Three-index inequalities that P, Q and G leave violated

Example 1: iminoborane, in 6-31G

Iminoborane (BH₂N, SMILES B=N). Its nuclei are fixed at these points, in Å:
B 0 0 0.698
N 0 0 −0.542
H3 0 0 1.838
H4 0 0 −1.532
We keep 10 electrons in 20 localized RHF/6-31G orbitals, and freeze 4 core electrons. Filled in Hartree–Fock: 1 = σ(B–N), 2 = πx(B–N), 3 = πy(B–N), 4 = σ(B–H3), 5 = σ(N–H4). Empty: 6 = σ*(B–N), 7 = πx*(B–N), 8 = πy*(B–N), 9 = σ*(B–H3), 10 = σ*(N–H4). Outer (empty, and beyond the valence shells): 11–14 = s, px, py, pz on B; 15–18 = s, px, py, pz on N; 19 = s on H3; 20 = s on H4.

H is the Hamiltonian in these orbitals, defined by its integrals rounded to doubles, and E₀ is its lowest singlet energy, in this finite basis and not the continuum. Energies are in millihartree, measured from the Hartree–Fock energy, rounded to −80.26613 hartree. Hartree–Fock means the solution that our iterations reach, which need not be the lowest. Bounds are proved, rounding errors included, and other numbers are only computed. The bounds are rounded outwards, and the windows between them come from the printed numbers. A solve can stop short of its optimum, usually by under 0.1 millihartree, so two solves of the same program can differ slightly.

A lower bound L comes from a semidefinite program that writes H − L as a sum of squares, plus terms that vanish at this electron number and spin. The P, Q and G conditions supply the squares O†O in which O is a sum of terms a_p a_q (P), of terms a†_p a†_q (Q), or of terms a†_p a_q and a constant (G). The T2′ condition supplies (C + u)†(C + u) + (C + v)(C + v)†, whose three-body parts cancel. Here C is a sum of cubic terms a†_p a_q a_r, and u and v are sums of single annihilators. The T1 condition supplies C†C + CC† with C a sum of terms a_p a_q a_r. For a singlet, T1 and T2′ each split by the spin of C, into a doublet and a quartet part. The quartet part of T2′ has no u or v, so it is plain T2. The dual program minimizes the energy over one- and two-electron density matrices that give the vanishing terms a zero mean and no allowed square a negative one. No real state need have these relaxed density matrices. A square's mean is a quadratic form in its coefficients, so each condition says that this form's matrix has no negative eigenvalue. To write it, we normal-order the terms with respect to Hartree–Fock, and count distinct products of spin-orbital operators as orthonormal.

An upper bound comes from a trial state, for which we try two or more choices of orbitals and starting point, suggested by a rough solve with the whole T2′ doublet, and keep the most promising. Apart from the bound, we compute the state's second-order perturbation correction, from a random sample of its terms if there are too many to sum.

A selected-CI trial state of about 500,000 determinants in localized orbitals gives E₀ ≤ −189.7, and second-order perturbation theory would lower its energy by 0.09. P, Q and G give E₀ ≥ −227.4, so the window between the bounds is 37.7 wide.

We show by hand that no state has the relaxed density matrices of P, Q and G. Any C that is cubic in creators and annihilators has {C†, C} = C†C + CC† ≥ 0, and this anticommutator is at most a two-electron operator. To find short C that violate it, we take the terms that weigh most in the lowest eigenvectors of the T1 and T2 matrices, up to 900 for each spin and symmetry, and run a beam search over sums of up to four of them. Here are a few, picked for both violation and variety, with their coefficients rounded to integers. Spin orbitals are written as an orbital's number and a spin, n is a†a, and means are in thousandths. Everything is real, so ⟨{B†, A}⟩ = ⟨{A†, B}⟩.

Inequality 1 is of type T1, on 3 = πy(B–N) and 8 = πy*(B–N).
Let C = a8↑ a3↑ a3↓.
{C†, C} = 1 − n3↑ − n8↑ − n3↓ + n3↑ n8↑ + n3↑ n3↓ + n3↓ n8↑
operator | trial state | relaxed
n3↑ | 967.1 | 957.3
n8↑ | 28.0 | 35.6
n3↓ | 967.1 | 957.3
n3↑ n8↑ | 3.2 | 2.3
n3↑ n3↓ | 949.0 | 933.1
n3↓ n8↑ | 13.4 | 12.8
At the relaxed density matrices:
⟨{C†, C}⟩ = 1000 − 957.3 − 35.6 − 957.3 + 2.3 + 933.1 + 12.8 = −2.0
That is negative, where the trial state gives 3.4. Imposing T1 on this triple of orbitals, with every choice of spins, raises the lower bound by less than 0.01.

Inequality 2 is of type T2, on 2 = πx(B–N), 3 = πy(B–N) and 4 = σ(B–H3).
Let C = a†4↓ a3↑ a2↑.
{C†, C} = n4↓ + n2↑ n3↑ − n2↑ n4↓ − n3↑ n4↓
operator | trial state | relaxed
n4↓ | 985.38 | 978.79
n2↑ n3↑ | 938.15 | 919.33
n2↑ n4↓ | 954.07 | 949.27
n3↑ n4↓ | 954.07 | 949.27
At the relaxed density matrices:
⟨{C†, C}⟩ = 978.79 + 919.33 − 949.27 − 949.27 = −0.42
That is negative, where the trial state gives 15.39. Imposing T2′ on this triple of orbitals, with every choice of spins and any u and v, raises the lower bound by less than 0.01.

Inequality 3 is of type T1, on 2 = πx(B–N), 4 = σ(B–H3) and 7 = πx*(B–N).
Let A = a7↑ a2↑ a2↓ and B = a7↑ a4↑ a4↓.
{A†, A} = 1 − n2↑ − n7↑ − n2↓ + n2↑ n7↑ + n2↑ n2↓ + n2↓ n7↑
{B†, B} = 1 − n4↑ − n7↑ − n4↓ + n4↑ n7↑ + n4↑ n4↓ + n4↓ n7↑
{A†, B} = a†2↑ a†2↓ a4↓ a4↑
operator | trial state | relaxed
n2↑ | 967.07 | 957.31
n7↑ | 27.97 | 35.62
n2↓ | 967.07 | 957.31
n2↑ n7↑ | 3.18 | 2.30
n2↑ n2↓ | 949.04 | 933.12
n2↓ n7↑ | 13.39 | 12.83
a†2↑ a†2↓ a4↓ a4↑ | 3.05 | 5.90
n4↑ | 985.38 | 978.79
n4↓ | 985.38 | 978.79
n4↑ n7↑ | 25.92 | 23.84
n4↑ n4↓ | 981.20 | 976.67
n4↓ n7↑ | 26.60 | 23.44
At the relaxed density matrices:
⟨{A†, A}⟩ = 1000 − 957.31 − 35.62 − 957.31 + 2.30 + 933.12 + 12.83 = −1.99
⟨{B†, B}⟩ = 1000 − 978.79 − 35.62 − 978.79 + 23.84 + 976.67 + 23.44 = 30.75
⟨{A†, B}⟩ = 5.90
Take C = 4A − B. Then ⟨{C†, C}⟩ = −16·1.99 + 30.75 − 8·5.90 = −48.29.
That is negative, where the trial state gives 66.59. Imposing T1 on these triples of orbitals, with every choice of spins, raises the lower bound by 0.02.

Inequality 4 is of type T1, on 1 = σ(B–N), 2 = πx(B–N), 3 = πy(B–N), 6 = σ*(B–N) and 7 = πx*(B–N).
Let A = a7↑ a3↑ a2↑ and B = a6↑ a3↑ a1↑.
{A†, A} = 1 − n2↑ − n3↑ − n7↑ + n2↑ n3↑ + n2↑ n7↑ + n3↑ n7↑
{B†, B} = 1 − n1↑ − n3↑ − n6↑ + n1↑ n3↑ + n1↑ n6↑ + n3↑ n6↑
{A†, B} = a†2↑ a†7↑ a6↑ a1↑
operator | trial state | relaxed
n2↑ | 967.07 | 957.31
n3↑ | 967.07 | 957.31
n7↑ | 27.97 | 35.62
n2↑ n3↑ | 938.15 | 919.33
n2↑ n7↑ | 3.18 | 2.30
n3↑ n7↑ | 23.80 | 28.82
a†2↑ a†7↑ a6↑ a1↑ | −0.77 | −1.50
n1↑ | 988.88 | 985.61
n6↑ | 10.26 | 13.33
n1↑ n3↑ | 957.05 | 946.39
n1↑ n6↑ | 3.52 | 3.40
n3↑ n6↑ | 8.09 | 8.24
At the relaxed density matrices:
⟨{A†, A}⟩ = 1000 − 957.31 − 957.31 − 35.62 + 919.33 + 2.30 + 28.82 = 0.21
⟨{B†, B}⟩ = 1000 − 985.61 − 957.31 − 13.33 + 946.39 + 3.40 + 8.24 = 1.78
⟨{A†, B}⟩ = −1.50
Take C = 2A + B. Then ⟨{C†, C}⟩ = 4·0.21 + 1.78 − 4·1.50 = −3.38.
That is negative, where the trial state gives 11.45. Imposing T1 on these triples of orbitals, with every choice of spins, raises the lower bound by 0.01.

Inequality 5 is of type T2, on 3 = πy(B–N), 4 = σ(B–H3) and 7 = πx*(B–N).
Let A = a†3↓ a7↓ a4↑ and B = a†3↑ a7↑ a4↑.
{A†, A} = n3↓ − n3↓ n4↑ + n4↑ n7↓ − n3↓ n7↓
{B†, B} = n3↑ − n3↑ n4↑ − n3↑ n7↑ + n4↑ n7↑
{A†, B} = a†3↑ a†7↓ a3↓ a7↑
operator | trial state | relaxed
n3↓ | 967.07 | 957.31
n3↓ n4↑ | 954.07 | 949.27
n4↑ n7↓ | 26.60 | 23.44
n3↓ n7↓ | 23.80 | 28.82
a†3↑ a†7↓ a3↓ a7↑ | −2.35 | −4.08
n3↑ | 967.07 | 957.31
n3↑ n4↑ | 953.48 | 947.39
n3↑ n7↑ | 23.80 | 28.82
n4↑ n7↑ | 25.92 | 23.84
At the relaxed density matrices:
⟨{A†, A}⟩ = 957.31 − 949.27 + 23.44 − 28.82 = 2.66
⟨{B†, B}⟩ = 957.31 − 947.39 − 28.82 + 23.84 = 4.94
⟨{A†, B}⟩ = −4.08
Take C = 3A + 2B. Then ⟨{C†, C}⟩ = 9·2.66 + 4·4.94 − 12·4.08 = −5.26.
That is negative, where the trial state gives 176.84. Imposing T2′ on these triples of orbitals, with every choice of spins and any u and v, raises the lower bound by less than 0.01.

Inequality 6 is of type T2, on 2 = πx(B–N), 4 = σ(B–H3), 7 = πx*(B–N) and 9 = σ*(B–H3).
Let A = a†4↓ a2↓ a2↑, B = a†9↑ a7↑ a2↑ and D = a†4↓ a7↓ a7↑.
{A†, A} = n4↓ + n2↑ n2↓ − n2↑ n4↓ − n2↓ n4↓
{B†, B} = n9↑ + n2↑ n7↑ − n2↑ n9↑ − n7↑ n9↑
{D†, D} = n4↓ − n4↓ n7↑ + n7↑ n7↓ − n4↓ n7↓
{A†, B} = a†9↑ a†2↓ a4↓ a7↑
{A†, D} = a†2↑ a†2↓ a7↓ a7↑
{B†, D} = −a†2↑ a†4↓ a7↓ a9↑
operator | trial state | relaxed
n4↓ | 985.38 | 978.79
n2↑ n2↓ | 949.04 | 933.12
n2↑ n4↓ | 954.07 | 949.27
n2↓ n4↓ | 953.48 | 947.39
a†9↑ a†2↓ a4↓ a7↑ | −4.06 | −7.00
a†2↑ a†2↓ a7↓ a7↑ | −104.43 | −115.97
n9↑ | 8.79 | 11.60
n2↑ n7↑ | 3.18 | 2.30
n2↑ n9↑ | 7.94 | 7.78
n7↑ n9↑ | 0.28 | 3.17
a†2↑ a†4↓ a7↓ a9↑ | −18.24 | −28.77
n4↓ n7↑ | 26.60 | 23.44
n7↑ n7↓ | 13.17 | 22.16
n4↓ n7↓ | 25.92 | 23.84
At the relaxed density matrices:
⟨{A†, A}⟩ = 978.79 + 933.12 − 949.27 − 947.39 = 15.25
⟨{B†, B}⟩ = 11.60 + 2.30 − 7.78 − 3.17 = 2.95
⟨{D†, D}⟩ = 978.79 − 23.44 + 22.16 − 23.84 = 953.67
⟨{A†, B}⟩ = −7.00
⟨{A†, D}⟩ = −115.97
⟨{B†, D}⟩ = 28.77
Take C = 10A + 9B + D. Then ⟨{C†, C}⟩ = 100·15.25 + 81·2.95 + 953.67 − 180·7.00 − 20·115.97 + 18·28.77 = −343.92.
That is negative, where the trial state gives 1445.70. Imposing T2′ on these triples of orbitals, with every choice of spins and any u and v, raises the lower bound by 0.05.

Inequality 7 is of type T2, on 2 = πx(B–N), 4 = σ(B–H3), 6 = σ*(B–N), 7 = πx*(B–N) and 9 = σ*(B–H3).
Let A = a†4↓ a4↑ a2↑, B = a†7↓ a7↑ a2↑, D = a†6↓ a7↑ a4↑ and F = a†9↓ a7↑ a4↑.
{A†, A} = n4↓ + n2↑ n4↑ − n2↑ n4↓ − n4↑ n4↓
{B†, B} = n7↓ + n2↑ n7↑ − n2↑ n7↓ − n7↑ n7↓
{D†, D} = n6↓ + n4↑ n7↑ − n4↑ n6↓ − n6↓ n7↑
{F†, F} = n9↓ + n4↑ n7↑ − n4↑ n9↓ − n7↑ n9↓
{A†, B} = −a†4↑ a†7↓ a4↓ a7↑
{A†, D} = a†2↑ a†6↓ a4↓ a7↑
{A†, F} = a†2↑ a†9↓ a4↓ a7↑
{B†, D} = −a†2↑ a†6↓ a7↓ a4↑
{B†, F} = −a†2↑ a†9↓ a7↓ a4↑
{D†, F} = a†9↓ a6↓ − n4↑ a†9↓ a6↓ − n7↑ a†9↓ a6↓
operator | trial state | relaxed
n4↓ | 985.4 | 978.8
n2↑ n4↑ | 953.5 | 947.4
n2↑ n4↓ | 954.1 | 949.3
n4↑ n4↓ | 981.2 | 976.7
a†4↑ a†7↓ a4↓ a7↑ | 0.7 | −0.4
a†2↑ a†6↓ a4↓ a7↑ | −3.0 | −5.5
a†2↑ a†9↓ a4↓ a7↑ | −1.1 | −2.9
n7↓ | 28.0 | 35.6
n2↑ n7↑ | 3.2 | 2.3
n2↑ n7↓ | 13.4 | 12.8
n7↑ n7↓ | 13.2 | 22.2
a†2↑ a†6↓ a7↓ a4↑ | −2.0 | −4.2
a†2↑ a†9↓ a7↓ a4↑ | −4.1 | −7.0
n6↓ | 10.3 | 13.3
n4↑ n7↑ | 25.9 | 23.8
n4↑ n6↓ | 9.2 | 8.0
n6↓ n7↑ | 2.4 | 5.7
a†9↓ a6↓ | 3.8 | 5.8
n4↑ a†9↓ a6↓ | 1.6 | 1.3
n7↑ a†9↓ a6↓ | 0.7 | 2.8
n9↓ | 8.8 | 11.6
n4↑ n9↓ | 1.5 | 1.0
n7↑ n9↓ | 0.8 | 3.3
At the relaxed density matrices:
⟨{A†, A}⟩ = 978.8 + 947.4 − 949.3 − 976.7 = 0.2
⟨{B†, B}⟩ = 35.6 + 2.3 − 12.8 − 22.2 = 2.9
⟨{D†, D}⟩ = 13.3 + 23.8 − 8.0 − 5.7 = 23.4
⟨{F†, F}⟩ = 11.6 + 23.8 − 1.0 − 3.3 = 31.1
⟨{A†, B}⟩ = 0.4
⟨{A†, D}⟩ = −5.5
⟨{A†, F}⟩ = −2.9
⟨{B†, D}⟩ = 4.2
⟨{B†, F}⟩ = 7.0
⟨{D†, F}⟩ = 5.8 − 1.3 − 2.8 = 1.7
Take C = 3A − 2B + D + F. Then ⟨{C†, C}⟩ = 9·0.2 + 4·2.9 + 23.4 + 31.1 − 12·0.4 − 6·5.5 − 6·2.9 − 4·4.2 − 4·7.0 + 2·1.7 = −28.7.
That is negative, where the trial state gives 70.2. Imposing T2′ on these triples of orbitals, with every choice of spins and any u and v, raises the lower bound by 0.04.

Now we try longer operators. For each condition below we find the lowest eigenvector of its whole matrix at the relaxed density matrices of P, Q and G. We rank its cubic terms by their squared coefficient times their diagonal element's height above that eigenvalue. We take the highest, with every choice of spins on the same orbitals, and impose the condition on those alone, with any u and v for T2′. The eigenvalues are those of that smaller matrix, in thousandths. A negative eigenvalue is a violation, and any above −0.05 is shown as 0.

T1 quartet:
cubic terms | lowest eigenvalue | fifth | E₀ ≥ | gain
10 | −1.6 | 0 | −227.4 | 0.0
30 | −2.2 | 0 | −227.4 | 0.0
1140 (all) | −2.5 | −1.6 | −226.0 | 1.4

T2 quartet:
cubic terms | lowest eigenvalue | fifth | E₀ ≥ | gain
10 | −4.9 | 0 | −227.1 | 0.3
30 | −9.0 | 0 | −226.4 | 1.0
100 | −10.6 | −1.5 | −225.3 | 2.1
300 | −11.1 | −3.1 | −222.9 | 4.5
3800 (all) | −11.2 | −8.3 | −211.7 | 15.7

T2′ doublet:
cubic terms | lowest eigenvalue | fifth | E₀ ≥ | gain
16 | −3.4 | 0 | −227.3 | 0.1
48 | −15.4 | −0.7 | −224.9 | 2.5
146 | −20.7 | −6.3 | −222.0 | 5.4
435 | −23.5 | −10.1 | −213.1 | 14.3
1295 | −24.7 | −13.9 | −201.8 | 25.6
8000 (all) | −24.8 | −20.4 | −191.0 | 36.4

Example 2: the cation H₂NO⁺ (SMILES [NH2+]=O) with its N–O bond stretched to 1.55 Å, in 6-31G

The definitions and methods carry over from above, with every symbol now referring to this example.

The cation H₂NO⁺ (SMILES [NH2+]=O), with its N–O bond stretched from 1.16 to 1.55 Å. Its nuclei are fixed at these points, in Å:
N 0 0 0.664
O 0 0 −0.886
H3 0 −0.9 1.217
H4 0 0.9 1.217
We keep 12 electrons in 20 localized RHF/6-31G orbitals, and freeze 4 core electrons. Filled in Hartree–Fock: 1 = σ(N–O), 2 = πx(N–O), 3 = σ(N–H3), 4 = σ(N–H4), 5 = s(O), 6 = py(O). Empty: 7 = σ*(N–O), 8 = πx*(N–O), 9 = σ*(N–H3), 10 = σ*(N–H4). Outer (empty, and beyond the valence shells): 11–14 = s, px, py, pz on N; 15–18 = s, px, py, pz on O; 19 = s on H3; 20 = s on H4.

Energies are in millihartree, measured from the Hartree–Fock energy, rounded to −129.85881 hartree.

A selected-CI trial state of about 500,000 determinants in natural orbitals gives E₀ ≤ −348.7, and second-order perturbation theory would lower its energy by 0.39. P, Q and G give E₀ ≥ −414.6, so the window between the bounds is 65.9 wide.

Inequality 1 is of type T1, on 3 = σ(N–H3), 6 = py(O) and 9 = σ*(N–H3).
Let C = a9↑ a6↑ a3↑.
{C†, C} = 1 − n3↑ − n6↑ − n9↑ + n3↑ n6↑ + n3↑ n9↑ + n6↑ n9↑
operator | trial state | relaxed
n3↑ | 985.76 | 978.32
n6↑ | 988.10 | 931.45
n9↑ | 12.27 | 17.98
n3↑ n6↑ | 974.03 | 915.32
n3↑ n9↑ | 2.59 | 1.95
n6↑ n9↑ | 11.62 | 10.00
At the relaxed density matrices:
⟨{C†, C}⟩ = 1000 − 978.32 − 931.45 − 17.98 + 915.32 + 1.95 + 10.00 = −0.48
That is negative, where the trial state gives 2.11. Imposing T1 on this triple of orbitals, with every choice of spins, raises the lower bound by less than 0.01.

Inequality 2 is of type T2, on 1 = σ(N–O), 2 = πx(N–O) and 7 = σ*(N–O).
Let A = a†2↓ a7↓ a1↑ and B = a†2↑ a7↑ a1↑.
{A†, A} = n2↓ − n1↑ n2↓ + n1↑ n7↓ − n2↓ n7↓
{B†, B} = n2↑ − n1↑ n2↑ + n1↑ n7↑ − n2↑ n7↑
{A†, B} = a†2↑ a†7↓ a2↓ a7↑
operator | trial state | relaxed
n2↓ | 839.0 | 837.7
n1↑ n2↓ | 815.0 | 814.7
n1↑ n7↓ | 21.5 | 26.3
n2↓ n7↓ | 32.5 | 45.3
a†2↑ a†7↓ a2↓ a7↑ | −3.9 | −10.2
n2↑ | 839.0 | 837.7
n1↑ n2↑ | 803.7 | 799.6
n1↑ n7↑ | 11.2 | 12.7
n2↑ n7↑ | 32.5 | 45.3
At the relaxed density matrices:
⟨{A†, A}⟩ = 837.7 − 814.7 + 26.3 − 45.3 = 4.0
⟨{B†, B}⟩ = 837.7 − 799.6 + 12.7 − 45.3 = 5.5
⟨{A†, B}⟩ = −10.2
Take C = A + B. Then ⟨{C†, C}⟩ = 4.0 + 5.5 − 2·10.2 = −10.9.
That is negative, where the trial state gives 19.2. Imposing T2′ on these triples of orbitals, with every choice of spins and any u and v, raises the lower bound by 0.11.

Inequality 3 is of type T1, on 1 = σ(N–O), 5 = s(O), 6 = py(O) and 7 = σ*(N–O).
Let A = a7↑ a1↑ a7↓, B = a6↑ a1↑ a6↓ and D = a5↑ a1↑ a5↓.
{A†, A} = 1 − n1↑ − n7↑ − n7↓ + n1↑ n7↑ + n1↑ n7↓ + n7↑ n7↓
{B†, B} = 1 − n1↑ − n6↑ − n6↓ + n1↑ n6↑ + n1↑ n6↓ + n6↑ n6↓
{D†, D} = 1 − n1↑ − n5↑ − n5↓ + n1↑ n5↑ + n1↑ n5↓ + n5↑ n5↓
{A†, B} = a†7↑ a†7↓ a6↓ a6↑
{A†, D} = a†7↑ a†7↓ a5↓ a5↑
{B†, D} = a†6↑ a†6↓ a5↓ a5↑
operator | trial state | relaxed
n1↑ | 953.88 | 949.12
n7↑ | 48.13 | 60.94
n7↓ | 48.13 | 60.94
n1↑ n7↑ | 11.19 | 12.69
n1↑ n7↓ | 21.47 | 26.31
n7↑ n7↓ | 26.40 | 37.47
a†7↑ a†7↓ a6↓ a6↑ | −26.27 | −60.01
a†7↑ a†7↓ a5↓ a5↑ | −40.65 | −55.76
n6↑ | 988.10 | 931.45
n6↓ | 988.10 | 931.45
n1↑ n6↑ | 943.54 | 888.98
n1↑ n6↓ | 944.24 | 888.56
n6↑ n6↓ | 980.87 | 873.93
a†6↑ a†6↓ a5↓ a5↑ | 3.31 | 6.98
n5↑ | 988.53 | 984.48
n5↓ | 988.53 | 984.48
n1↑ n5↑ | 942.99 | 938.34
n1↑ n5↓ | 945.06 | 940.37
n5↑ n5↓ | 981.80 | 980.55
At the relaxed density matrices:
⟨{A†, A}⟩ = 1000 − 949.12 − 60.94 − 60.94 + 12.69 + 26.31 + 37.47 = 5.47
⟨{B†, B}⟩ = 1000 − 949.12 − 931.45 − 931.45 + 888.98 + 888.56 + 873.93 = 839.45
⟨{D†, D}⟩ = 1000 − 949.12 − 984.48 − 984.48 + 938.34 + 940.37 + 980.55 = 941.18
⟨{A†, B}⟩ = −60.01
⟨{A†, D}⟩ = −55.76
⟨{B†, D}⟩ = 6.98
Take C = 15A + B + D. Then ⟨{C†, C}⟩ = 225·5.47 + 839.45 + 941.18 − 30·60.01 − 30·55.76 + 2·6.98 = −447.76.
That is negative, where the trial state gives 1883.50. Imposing T1 on these triples of orbitals, with every choice of spins, raises the lower bound by 0.03.

Inequality 4 is of type T2, on 1 = σ(N–O), 2 = πx(N–O), 5 = s(O), 7 = σ*(N–O) and 8 = πx*(N–O).
Let A = a†2↓ a7↑ a1↑, B = a†8↓ a7↑ a1↑ and D = a†2↓ a5↑ a1↑.
{A†, A} = n2↓ + n1↑ n7↑ − n1↑ n2↓ − n2↓ n7↑
{B†, B} = n8↓ + n1↑ n7↑ − n1↑ n8↓ − n7↑ n8↓
{D†, D} = n2↓ + n1↑ n5↑ − n1↑ n2↓ − n2↓ n5↑
{A†, B} = a†8↓ a2↓ − n1↑ a†8↓ a2↓ − n7↑ a†8↓ a2↓
{A†, D} = n1↑ a†7↑ a5↑ − n2↓ a†7↑ a5↑
{B†, D} = −a†7↑ a†2↓ a8↓ a5↑
operator | trial state | relaxed
n2↓ | 839.00 | 837.65
n1↑ n7↑ | 11.19 | 12.69
n1↑ n2↓ | 814.95 | 814.72
n2↓ n7↑ | 28.57 | 35.05
a†8↓ a2↓ | −12.15 | −23.43
n1↑ a†8↓ a2↓ | −12.94 | −24.47
n7↑ a†8↓ a2↓ | 0.46 | −1.43
n1↑ a†7↑ a5↑ | −13.78 | −10.04
n2↓ a†7↑ a5↑ | −11.41 | −6.22
n8↓ | 155.97 | 202.02
n1↑ n8↓ | 138.19 | 175.95
n7↑ n8↓ | 22.19 | 35.06
a†7↑ a†2↓ a8↓ a5↑ | −5.89 | −12.72
n1↑ n5↑ | 942.99 | 938.34
n2↓ n5↑ | 831.12 | 829.31
At the relaxed density matrices:
⟨{A†, A}⟩ = 837.65 + 12.69 − 814.72 − 35.05 = 0.57
⟨{B†, B}⟩ = 202.02 + 12.69 − 175.95 − 35.06 = 3.70
⟨{D†, D}⟩ = 837.65 + 938.34 − 814.72 − 829.31 = 131.96
⟨{A†, B}⟩ = −23.43 + 24.47 + 1.43 = 2.47
⟨{A†, D}⟩ = −10.04 + 6.22 = −3.82
⟨{B†, D}⟩ = 12.72
Take C = 8A − 6B + D. Then ⟨{C†, C}⟩ = 64·0.57 + 36·3.70 + 131.96 − 96·2.47 − 16·3.82 − 12·12.72 = −149.24.
That is negative, where the trial state gives 666.60. Imposing T2′ on these triples of orbitals, with every choice of spins and any u and v, raises the lower bound by 0.13.

Inequality 5 is of type T1, on 1 = σ(N–O), 3 = σ(N–H3), 4 = σ(N–H4), 6 = py(O), 9 = σ*(N–H3) and 10 = σ*(N–H4).
Let A = a10↑ a6↑ a4↑, B = a10↑ a6↑ a3↑, D = a9↑ a6↑ a4↑ and F = a10↑ a6↑ a1↑.
{A†, A} = 1 − n4↑ − n6↑ − n10↑ + n4↑ n6↑ + n4↑ n10↑ + n6↑ n10↑
{B†, B} = 1 − n3↑ − n6↑ − n10↑ + n3↑ n6↑ + n3↑ n10↑ + n6↑ n10↑
{D†, D} = 1 − n4↑ − n6↑ − n9↑ + n4↑ n6↑ + n4↑ n9↑ + n6↑ n9↑
{F†, F} = 1 − n1↑ − n6↑ − n10↑ + n1↑ n6↑ + n1↑ n10↑ + n6↑ n10↑
{A†, B} = −a†4↑ a3↑ + n6↑ a†4↑ a3↑ + n10↑ a†4↑ a3↑
{A†, D} = −a†10↑ a9↑ + n4↑ a†10↑ a9↑ + n6↑ a†10↑ a9↑
{A†, F} = −a†4↑ a1↑ + n6↑ a†4↑ a1↑ + n10↑ a†4↑ a1↑
{B†, D} = a†3↑ a†10↑ a9↑ a4↑
{B†, F} = −a†3↑ a1↑ + n6↑ a†3↑ a1↑ + n10↑ a†3↑ a1↑
{D†, F} = a†4↑ a†9↑ a10↑ a1↑
operator | trial state | relaxed
n4↑ | 985.76 | 978.32
n6↑ | 988.10 | 931.45
n10↑ | 12.27 | 17.98
n4↑ n6↑ | 974.03 | 915.32
n4↑ n10↑ | 2.59 | 1.95
n6↑ n10↑ | 11.62 | 10.00
a†4↑ a3↑ | 2.42 | 3.99
n6↑ a†4↑ a3↑ | 2.39 | 7.59
n10↑ a†4↑ a3↑ | 1.35 | 1.40
a†10↑ a9↑ | −1.10 | −0.43
n4↑ a†10↑ a9↑ | −0.53 | −0.12
n6↑ a†10↑ a9↑ | −0.68 | 1.40
a†4↑ a1↑ | 1.40 | 1.78
n6↑ a†4↑ a1↑ | 1.33 | 1.84
n10↑ a†4↑ a1↑ | 1.36 | 1.87
n3↑ | 985.76 | 978.32
n3↑ n6↑ | 974.03 | 915.32
n3↑ n10↑ | 11.34 | 11.47
a†3↑ a†10↑ a9↑ a4↑ | −5.27 | −6.20
a†3↑ a1↑ | 1.40 | 1.78
n6↑ a†3↑ a1↑ | 1.33 | 1.84
n10↑ a†3↑ a1↑ | −0.15 | −1.34
n9↑ | 12.27 | 17.98
n4↑ n9↑ | 11.34 | 11.47
n6↑ n9↑ | 11.62 | 10.00
a†4↑ a†9↑ a10↑ a1↑ | 0.70 | 1.47
n1↑ | 953.88 | 949.12
n1↑ n6↑ | 943.54 | 888.98
n1↑ n10↑ | 10.68 | 12.51
At the relaxed density matrices:
⟨{A†, A}⟩ = 1000 − 978.32 − 931.45 − 17.98 + 915.32 + 1.95 + 10.00 = −0.48
⟨{B†, B}⟩ = 1000 − 978.32 − 931.45 − 17.98 + 915.32 + 11.47 + 10.00 = 9.04
⟨{D†, D}⟩ = 1000 − 978.32 − 931.45 − 17.98 + 915.32 + 11.47 + 10.00 = 9.04
⟨{F†, F}⟩ = 1000 − 949.12 − 931.45 − 17.98 + 888.98 + 12.51 + 10.00 = 12.94
⟨{A†, B}⟩ = −3.99 + 7.59 + 1.40 = 5.00
⟨{A†, D}⟩ = 0.43 − 0.12 + 1.40 = 1.71
⟨{A†, F}⟩ = −1.78 + 1.84 + 1.87 = 1.93
⟨{B†, D}⟩ = −6.20
⟨{B†, F}⟩ = −1.78 + 1.84 − 1.34 = −1.28
⟨{D†, F}⟩ = 1.47
Take C = 5A − 3B − 2D − F. Then ⟨{C†, C}⟩ = −25·0.48 + 9·9.04 + 4·9.04 + 12.94 − 30·5.00 − 20·1.71 − 10·1.93 − 12·6.20 − 6·1.28 + 4·1.47 = −161.24.
That is negative, where the trial state gives 93.46. Imposing T1 on these triples of orbitals, with every choice of spins, raises the lower bound by 0.05.

Now we try longer operators.

T1 quartet:
cubic terms | lowest eigenvalue | fifth | E₀ ≥ | gain
10 | −6.3 | 0 | −414.5 | 0.1
30 | −6.6 | 0 | −414.4 | 0.2
100 | −6.9 | 0 | −414.2 | 0.4
300 | −7.0 | −1.7 | −414.0 | 0.6
1140 (all) | −7.0 | −3.0 | −413.0 | 1.6

T2′ doublet:
cubic terms | lowest eigenvalue | fifth | E₀ ≥ | gain
12 | −8.8 | 0 | −414.5 | 0.1
40 | −17.6 | 0 | −413.9 | 0.7
150 | −26.4 | −4.8 | −411.8 | 2.8
434 | −31.9 | −10.6 | −405.4 | 9.2
1313 | −34.2 | −15.6 | −393.5 | 21.1
8000 (all) | −34.4 | −28.3 | −352.5 | 62.1